Weighted clusters for the spin-1/2 Heisenberg model in a field on the stacked square-hexagon-dodecagon lattice, J = (1, 1, 1, 1), h = 1.5

Spins 1/2 sit on the infinite stacked square-hexagon-dodecagon lattice (identical layers directly above each other). Its 3D cell has twelve sites (A1 to A12), and A10(−1,1,0) is A10 shifted by (−1,1,0) cells. Each cell's 30 bonds form four symmetry classes:
class 1, J₁ = 1: A1–A4, A2–A3, A5–A6, A7–A9, A8–A11, A10–A12 (in a layer, making dimers)
class 2, J₂ = 1: A1–A2, A3–A4, A5–A11, A6–A8, A7–A10, A9–A12 (in a layer, making dimers)
class 3, J₃ = 1: A1–A5, A2–A10(−1,1,0), A3–A8(0,1,0), A4–A9, A6–A7, A11–A12(−1,0,0) (in a layer, making dimers)
class 4, J₄ = 1: A1–A1(0,0,1), A2–A2(0,0,1), A3–A3(0,0,1), A4–A4(0,0,1), A5–A5(0,0,1), A6–A6(0,0,1), A7–A7(0,0,1), A8–A8(0,0,1), A9–A9(0,0,1), A10–A10(0,0,1), A11–A11(0,0,1), A12–A12(0,0,1) (between layers, making chains)
H = Σ J Sᵢ·Sⱼ − h Σ Sᶻᵢ counts each bond once, with h = 1.5 and ħ = 1. Bound the ground-state energy per site, e.

Bounds are rounded outwards (lower ones down, upper ones up). Unless stated otherwise, gaps and percentages come from the printed numbers.

Let c₁, c₂, c₃, c₄ be the means of ⟨S·S⟩ over each class and m that of ⟨Sᶻ⟩ over the sites. Then e = 0.5 c₁ + 0.5 c₂ + 0.5 c₃ + c₄ − 1.5 m. Let each bond take the field 0.3 |J| from each end. One bond splits by its total Sᶻ, with levels −0.75, 0.25, −0.05, 0.55. Term by term, e ≥ −(5/2) × 0.75 = −1.8750.

Any state bounds e from above. These repeat a unit along the given cell vectors, perhaps with commuting or disjoint gates on top, so that interval arithmetic can evaluate them on the infinite lattice.
optimized unit | repeated by | e ≤
24 unentangled spins | (1,0,0) (0,1,0) (0,0,2) | −0.7375 + 10⁻⁶
24 spins with 60 commuting gates exp(−iθSᶻSᶻ), one a bond, in local axes | (1,0,0) (0,1,0) (0,0,2) | −0.8502
one 14-site and one 10-site cluster | (1,0,0) (0,1,0) (0,0,2) | −0.8140
one 14-site and one 10-site cluster joined by four 4-site and four 2-site gates | (1,0,0) (0,1,0) (0,0,2) | −0.8495

For Anderson's cluster bound, spread one cell's total couplings, 6 for c₁, 6 for c₂, 6 for c₃, 12 for c₄ and −18 for m, over the matching terms in a cluster, to make an operator W. Averaged over its symmetry copies, ⟨W⟩ = 12e in the ground state, so e ≥ λ/12 for its lowest eigenvalue λ. The weights can be tuned, and other terms added with weights that cancel over equivalent places, since neither changes that average. These are five of 38 clusters tried with tuned weights, each the best trade-off of bound and simplicity in its size range, except IV, picked as a weaker contrast:
I, A1 with its five neighbours and two further sites: A1, A4, A5, A2, A1(0,0,1), A1(0,0,−1), A4(0,0,1), A4(0,0,−1)
II, a class-3 bond with its eight neighbours: A1, A5, A4, A6, A2, A11, A1(0,0,1), A1(0,0,−1), A5(0,0,1), A5(0,0,−1)
III, a class-1 bond with its eight neighbours and two further sites: A1, A4, A2, A3, A5, A9, A8(0,1,0), A10(−1,1,0), A1(0,0,1), A1(0,0,−1), A4(0,0,1), A4(0,0,−1)
IV, a class-2 bond with six of its eight neighbours and four further sites: A1, A2, A5, A10(−1,1,0), A1(0,0,1), A1(0,0,−1), A2(0,0,1), A2(0,0,−1), A3(0,0,1), A3(0,0,−1), A4(0,0,1), A4(0,0,−1)
V, a class-1 bond with its eight neighbours and four further sites: A1, A4, A2, A3, A5, A9, A1(0,0,1), A1(0,0,−1), A4(0,0,1), A4(0,0,−1), A2(0,0,1), A2(0,0,−1), A3(0,0,1), A3(0,0,−1)

The table has certified lower bounds on e, with the number of free weights in brackets. The gap is from a row's best bound to the best trial state's energy, relative to that energy's magnitude, 0.8502.
cluster | sites | bonds by class | equal weights | tuned weights | added pair terms | added three-site terms | gap | seconds
I | 8 | 3+1+1+4 | −1.1832 | −0.9639 (7) | −0.9540 (15) | −0.9511 (41) | 12% | 2
II | 10 | 2+2+3+4 | −1.1379 | −0.9501 (4) | −0.9443 (6) | −0.9424 (10) | 11% | 2
III | 12 | 4+2+4+4 | −1.1193 | −0.9448 (7) | −0.9303 (21) | −0.9257 (85) | 8.9% | 20
IV | 12 | 4+5+2+4 | −1.0877 | −1.0130 (5) | −1.0067 (13) | −1.0029 (49) | 18% | 9
V | 14 | 6+6+2+8 | −1.0432 | −0.9371 (9) | −0.9202 (31) | not run | 8.2% | 18
On V, tuned weights close 55% of the gap from −1.0432 and added pair terms 8.8%. The 10 sites of II beat the 12 of IV by 0.0605.

Number the sites of V from 1 to 14. Each row's terms share its weight evenly.
for | terms | equal weight | mean in a ground state of that W | tuned weight
c₁ | 1–2 | 1 | −0.117 | 4.9
c₁ | 3–4 | 1 | −0.250 | 0.6
c₁ | 7–9, 8–10 | 2 | −0.128 | 0.4
c₁ | 11–13, 12–14 | 2 | −0.320 | 0.1
c₂ | 1–3, 2–4 | 2 | −0.195 | 5.2
c₂ | 7–11, 8–12, 9–13, 10–14 | 4 | −0.251 | 0.8
c₃ | 1–5, 2–6 | 6 | −0.542 | 6
c₄ | 1–7, 1–8, 2–9, 2–10 | 6 | −0.291 | 10.4
c₄ | 3–11, 3–12, 4–13, 4–14 | 6 | −0.382 | 1.6
m | 1, 2 | −18/7 | −0.107 | −10.3
m | 3, 4 | −18/7 | 0.098 | −2.2
m | 5, 6 | −18/7 | 0.244 | −1.7
m | 7, 8, 9, 10 | −36/7 | 0.274 | −3.1
m | 11, 12, 13, 14 | −36/7 | 0.108 | −0.7
Equal weights let m be −0.107 on site 1 but 0.274 on the equivalent site 7. Tuning gives these two terms the weights −5.2 and −0.78, and both means become 0.110 in a mixture of the tuned W's lowest states. For total Sᶻ = −1, 0, 1, 2, 3, W's lowest levels are −10.7504, −11.0952, −11.2450, −11.2446, −11.0914, and no other sector goes below the least of them. With these rounded weights, interval Cholesky factorization proves W ≥ −11.2450, so e ≥ −0.9371.

That optimum still tells apart operators that the lattice makes equivalent. Added terms equalize the sets (a), (b) and (c) in turn, each the best of up to four tried, using five of the 22 further free weights.
set | added terms | mean just before its turn | weight
(a) | SˣSˣ + SʸSʸ on 1–13, 1–14, 2–11, 2–12 | −0.164 | 1.7
(a) | SˣSˣ + SʸSʸ on 3–9, 3–10, 4–7, 4–8 | −0.211 | −1.7
(b) | SˣSˣ + SʸSʸ on 1–2 | −0.223 | 2.7
(b) | SˣSˣ + SʸSʸ on 3–4 | −0.238 | 0.6
(b) | SˣSˣ + SʸSʸ on 7–9, 8–10 | −0.244 | −1.4
(b) | SˣSˣ + SʸSʸ on 11–13, 12–14 | −0.253 | −1.9
(c) | SˣSˣ + SʸSʸ on 1–11, 1–12, 2–13, 2–14 | 0.172 | −1.4
(c) | SˣSˣ + SʸSʸ on 3–7, 3–8, 4–9, 4–10 | 0.191 | 1.4
The 14 earlier weights are now 3.7, −0.2, 1.2, 1.3, 5.6, 0.4, 6, 11.3, 0.7, −10.7, −1.5, −1.6, −3.3, −0.9. With this rounding, W ≥ −11.1159, so e ≥ −0.9264, a gain of 0.0107. With unrounded weights, the three steps bring 56%, 34% and 10% of the gain. The table's −0.9202 comes from a separate certificate, with all 31 free weights tuned to seven decimals.

The best lower bound is the table's entry for V with added pair terms, whose certificate isn't printed. So −0.9202 ≤ e ≤ −0.8502, which is 0.1127 to 0.1827 below the unentangled state's −0.7375.
uncertified mean | optimum of cluster V | best trial state | difference × coefficient in e
c₁ | −0.2823 | −0.2682 | 0.0071
c₂ | −0.2922 | −0.2682 | 0.0120
c₃ | −0.3242 | −0.2682 | 0.0280
c₄ | −0.3079 | −0.2682 | 0.0397
m | 0.1086 | 0.1198 | −0.0168
The last column adds up to 0.0700, which is cluster V's gap.

Retuning cluster III, without added terms, at other values of h gives these bounds, beside some of its uncertified means:
h | e ≥ | m
0 | −0.8700 | 0.00
0.5 | −0.8759 | 0.03
1 | −0.9005 | 0.07
2 | −1.0108 | 0.16
2.5 | −1.0972 | 0.19
3.5 | −1.3359 | 0.28
Used as a trial state at another h, the original ground state has energy e + (−m)(h − 1.5), which can't be below that row's bound. Since e ≤ −0.8502, h = 3.5 gives m ≤ (−1.3359 + 0.8502)/(−2) ≤ 0.243 and h = 0 gives m ≥ (−0.8700 + 0.8502)/1.5 ≥ −0.014.